Closed-form bounds for a C₁₈H₁₄ hydrocarbon with three hexagons in the Hubbard model

The molecule is C₁₈H₁₄, with the SMILES C=Cc1cc(-c2ccccc2)c2ccccc2c1. Its 18 carbons, numbered in that order, have one π orbital each, and the 20 bonds are 1–2–…–11, 12–13–…–18, 3–18, 5–12, 6–11 and 12–17. The Hamiltonian is H = −t Σ hᵢⱼ + U Σ nᵢ↑nᵢ↓, where hᵢⱼ = Σσ (c†ᵢσ cⱼσ + h.c.) hops along a bond. Here t = 1 and U = 6, so energies are in units of t.

We bracket E₀, the lowest energy of this finite lattice model with 18 π electrons, from the bond graph and its spectrum. Working figures are rounded, while bounds come from interval arithmetic.

Bounds are rounded outwards (lower ones down, upper ones up), and working figures to the nearest. Gaps and percentages come from the printed bounds, and a percentage after “at least” is rounded down.

The graph is bipartite, with the nine atoms 1, 3, 5, 7, 9, 11, 13, 15 and 17 on one sublattice and nine on the other, so by Lieb's theorem the ground state has spin 0. Its adjacency matrix A has no zero eigenvalues, and the eigenvalues are ±x, where y = x² solves y⁹ − 20y⁸ + 163y⁷ − 707y⁶ + 1790y⁵ − 2732y⁴ + 2502y³ − 1315y² + 354y − 36 = 0. So x = 2.44074, 2.06236, 1.81825, 1.49789, 1.20264, 1 (twice), 0.74469 and 0.48867. Dropping the repulsion gives E₀ ≥ −2Σx ≥ −24.511.

At half filling the repulsion equals 3Σ(nᵢ − 1)². Give each atom all of its repulsion and half of each hop. Its d neighbours act as one orbital with hopping √d/2, so that star's lowest energy is 1.5 − √(2.25 + d). With one of degree 1, 12 of degree 2 and five of degree 3, E₀ ≥ −0.3028 − 12×0.5616 − 5×0.7913 = −10.9985.

Langer and Mattis's bound splits H − 27 by spin, into two copies of Tσ + 1.5Σsᵢ(nᵢσ − ½), where Tσ is one spin's hopping and sᵢ = 2nᵢ,−σ − 1 = ±1 is conserved. With s the diagonal matrix of those signs, each is at least −½tr√(A² + 2.25 − 1.5(As + sA)). Changing sign on one sublattice reverses only the last term, so by concavity it can be dropped:
E₀ ≥ 27 − tr√(A² + 2.25) ≈ 27 − 2(2.8648 + 2.5502 + 2.3571 + 2.1198 + 1.9226 + 2×1.8028 + 1.6747 + 1.5776) = −10.3448, and the certified bound is E₀ ≥ −10.345.

Counting closed walks avoids the eigenvalues. From tr A² = 40, Jensen's inequality gives E₀ ≥ 27 − 18√(20/9 + 2.25) ≥ −11.066. The graph has 20 bonds, 27 two-bond paths, 37 three-bond paths, five three-armed stars and three 6-cycles, so tr A⁴ = 2×20 + 4×27 = 148 and tr A⁶ = 2×20 + 12×27 + 6×37 + 12×5 + 12×3 = 682. The Gauss rule with these moments of y = x² has nodes at the roots of 38y² − 227y + 192, 1.020 and 4.954, with weights 12.499 and 5.501. It can only overestimate √(y + 2.25), whose fourth derivative is negative, so E₀ ≥ −10.367, which recovers 97% of the 0.721 that Jensen lost.

For upper bounds, let the two spins fill the negative levels of −A with opposite staggered potentials ±Δ. At Δ = 2.6, with ω = √(x² + Δ²), each eigenvalue ±x contributes −x²/ω to the hopping energy and Δ/ω to the total staggered moment.

x | eigenvalues | ω | x²/ω | Δ/ω
2.44074 | 2 | 3.56612 | 1.67050 | 0.72908
2.06236 | 2 | 3.31863 | 1.28165 | 0.78346
1.81825 | 2 | 3.17270 | 1.04203 | 0.81949
1.49789 | 2 | 3.00061 | 0.74774 | 0.86649
1.20264 | 2 | 2.86467 | 0.50489 | 0.90761
1.00000 | 4 | 2.78568 | 0.35898 | 0.93334
0.74469 | 2 | 2.70454 | 0.20505 | 0.96135
0.48867 | 2 | 2.64552 | 0.09027 | 0.98279

The hopping energy is −12.52018, and the moment per atom is m = 0.879661. Each atom's double occupancy is (1 − mᵢ²)/4, and uneven moments only lower the total, so this spin-density wave's repulsion is at most 27(1 − m²) ≈ 6.10731, and E₀ ≤ −6.412. A self-consistent unrestricted determinant reaches −6.430, with |n↑ − n↓| = 0.94 (1), 0.89 (2, 4, 7, 8, 9, 10, 11, 13, 14, 15, 16, 18), 0.85 (5) and 0.84 (3, 6, 12, 17) on the atoms in brackets.

A product of singlets puts the six-electron ground state on the hexagons {3, 4, 5, 12, 17, 18} and {6, 7, 8, 9, 10, 11} (at most −2.6485 each) and the two-electron one on 1–2, 13–14 and 15–16 (3 − √13 = −0.6056 each). The other five bonds average to zero, so E₀ ≤ −7.113.

With the product of singlets, −10.345 ≤ E₀ ≤ −7.113, a gap of 45% of that state's binding energy from separate atoms. A matrix-product state of bond dimension 200 reaches −8.298, so at least 36% of that gap is on the upper side. The ground state is also a trial state at any other U′, with energy E₀ + (U′ − 6)D, where D = Σ⟨nᵢ↑nᵢ↓⟩. Langer and Mattis's bound is −15.019 at U′ = 3 and −5.707 at U′ = 13, so (−5.707 + 8.298)/7 ≤ D ≤ (−8.298 + 15.019)/3. The mean double occupancy D/18 therefore lies between 0.020 and 0.125.